Consistent marginals for the spin-(1, 1, ½) Ising–Heisenberg period-three chain with single-ion anisotropy and off-diagonal exchange

Each cell n ∈ ℤ has spins aₙ, bₙ and cₙ of lengths 1, 1 and ½ (ħ = 1), and

H = Σₙ [aₙ·bₙ − 0.75 bₙ·cₙ + 0.5 cᶻₙaᶻₙ₊₁ − 0.25 [(aᶻₙ)² + (bᶻₙ)²] + aᶻₙbˣₙ + aˣₙbᶻₙ].

Bound the ground-state energy per cell, e, by requiring a cluster's density matrix to look translation invariant.

Gaps and percentages come from the printed, rounded numbers, unless stated otherwise.

On the consecutive sites b₁, c₁, a₂, b₂, c₂ (written b₁…c₂), sharing each term equally among its copies gives

K = a₂·b₂ − (3/8) (b₁·c₁ + b₂·c₂) + (1/2) cᶻ₁aᶻ₂ − (1/4) (aᶻ₂)² − (1/8) [(bᶻ₁)² + (bᶻ₂)²] + aᶻ₂bˣ₂ + aˣ₂bᶻ₂,

whose translates add up to H. The lowest of the 108 levels of K is −3.0935. So e ≥ −3.0935 (bounds are verified and rounded outwards). Averaged over translations, the true state has the same reduced density matrix (marginal) on b₁c₁ and b₂c₂, and minimizing ⟨K⟩ under that condition raises the bound to −3.0310. To see what matters, each row below requires one more operator to have the same mean on all its copies in the cluster. Each was picked for its gain and simplicity, from up to 13 tried at that step.

operator | copies' means in the previous optimal density matrix | e ≥ | part of the full gain so far | lost if only this row is dropped (from unrounded values)
(bᶻₙ)² | 1.00, 0.76 | −3.0446 | 78% | 17%
bᶻₙcᶻₙ | 0.36, 0.28 | −3.0358 | 92% | 1%
bₙ·cₙ | 0.492, 0.460 | −3.0339 | 95% | 6%
bˣₙcˣₙ | 0.075, 0.143 | −3.0337 | 96% | 3%
(bˣₙ)² | 0.77, 0.68 | −3.0324 | 98% | 0.9%
bᶻₙcˣₙ | 0.00, 0.17 | −3.0320 | 98% | 0.5%

The multipliers of these conditions add terms that cancel between translates. Rounded, they give the certificate

K′ = a₂·b₂ − 0.13 b₁·c₁ − 0.62 b₂·c₂ + 0.5 cᶻ₁aᶻ₂ − 0.25 (aᶻ₂)² − 0.02 (bᶻ₁)² − 0.23 (bᶻ₂)² + aᶻ₂bˣ₂ + aˣ₂bᶻ₂ + 0.1 bᶻ₁cᶻ₁ − 0.1 bᶻ₂cᶻ₂ − 0.07 bˣ₁cˣ₁ + 0.07 bˣ₂cˣ₂ + 0.01 (bˣ₁)² − 0.01 (bˣ₂)² − 0.05 bᶻ₁cˣ₁ + 0.05 bᶻ₂cˣ₂.

The lowest of the 108 levels of K′ is −3.03252. So e ≥ −3.0326. The last row's −3.0320 uses the multipliers before rounding, and the full −3.0310 uses all the conditions, in separate certificates.

Matrix-product states of bond dimension χ give e ≤ −3.018 (χ = 2), −3.02947 (χ = 4) and −3.02948 (χ = 8 to 32). The best product state found has −2.92089, so the correlation energy is about 0.10859. The table's three lower bounds impose no condition, equal means for the terms of H, and equal marginals. The gap from the third to −3.02948 is given relative to the correlation energy.

best cluster tried of each length | states | no condition | terms of H | marginals | gap | time
a₁…a₂ | 54 | −3.124 | −3.046 | −3.044 | 13% | 0.03 s
b₁…c₂ | 108 | −3.0935 | −3.0444 | −3.0310 | 1.4% | 0.08 s
a₁…c₂ | 324 | −3.044 | −3.0340 | −3.03032 | 0.77% | 2 s

Hence −3.03032 ≤ e ≤ −3.02948. The lower bound comes from the marginals on a₁…c₂, by a separate certificate that is not printed. On a₁…c₂, operators outside H close 81% of the gap left at −3.0340.

uncertified mean (a selection) | optimum on 5 spins | on 6 | trial state
aₙ·bₙ | −1.409 | −1.408 | −1.404
bₙ·cₙ | 0.469 | 0.469 | 0.469
cᶻₙaᶻₙ₊₁ | −0.344 | −0.344 | −0.344
(aᶻₙ)² | 0.798 | 0.798 | 0.798
(bᶻₙ)² | 0.788 | 0.789 | 0.790
aᶻₙbˣₙ + aˣₙbᶻₙ | −0.701 | −0.702 | −0.705
bᶻₙcᶻₙ | 0.329 | 0.330 | 0.333
bˣₙcˣₙ | 0.124 | 0.122 | 0.121

With coefficient g on O = aᶻₙbˣₙ + aˣₙbᶻₙ, equal marginals within a₁…c₂ and freshly optimized trial states with χ ≤ 16 give:

g | e ≥ | e ≤ | product state | gap | ⟨O⟩ at the optimum | in the trial state
0.25 | −2.67641 | −2.67567 | −2.23588 | 0.17% | −0.205 | −0.201
0.5 | −2.7518 | −2.7502 | −2.4463 | 0.53% | −0.394 | −0.392
1 | −3.03032 | −3.02948 | −2.92089 | 0.77% | −0.702 | −0.705
1.5 | −3.433498 | −3.433442 | −3.411496 | 0.26% | −0.891 | −0.892
2 | −3.907505 | −3.907501 | −3.906606 | 0.45% | −0.996 | −0.996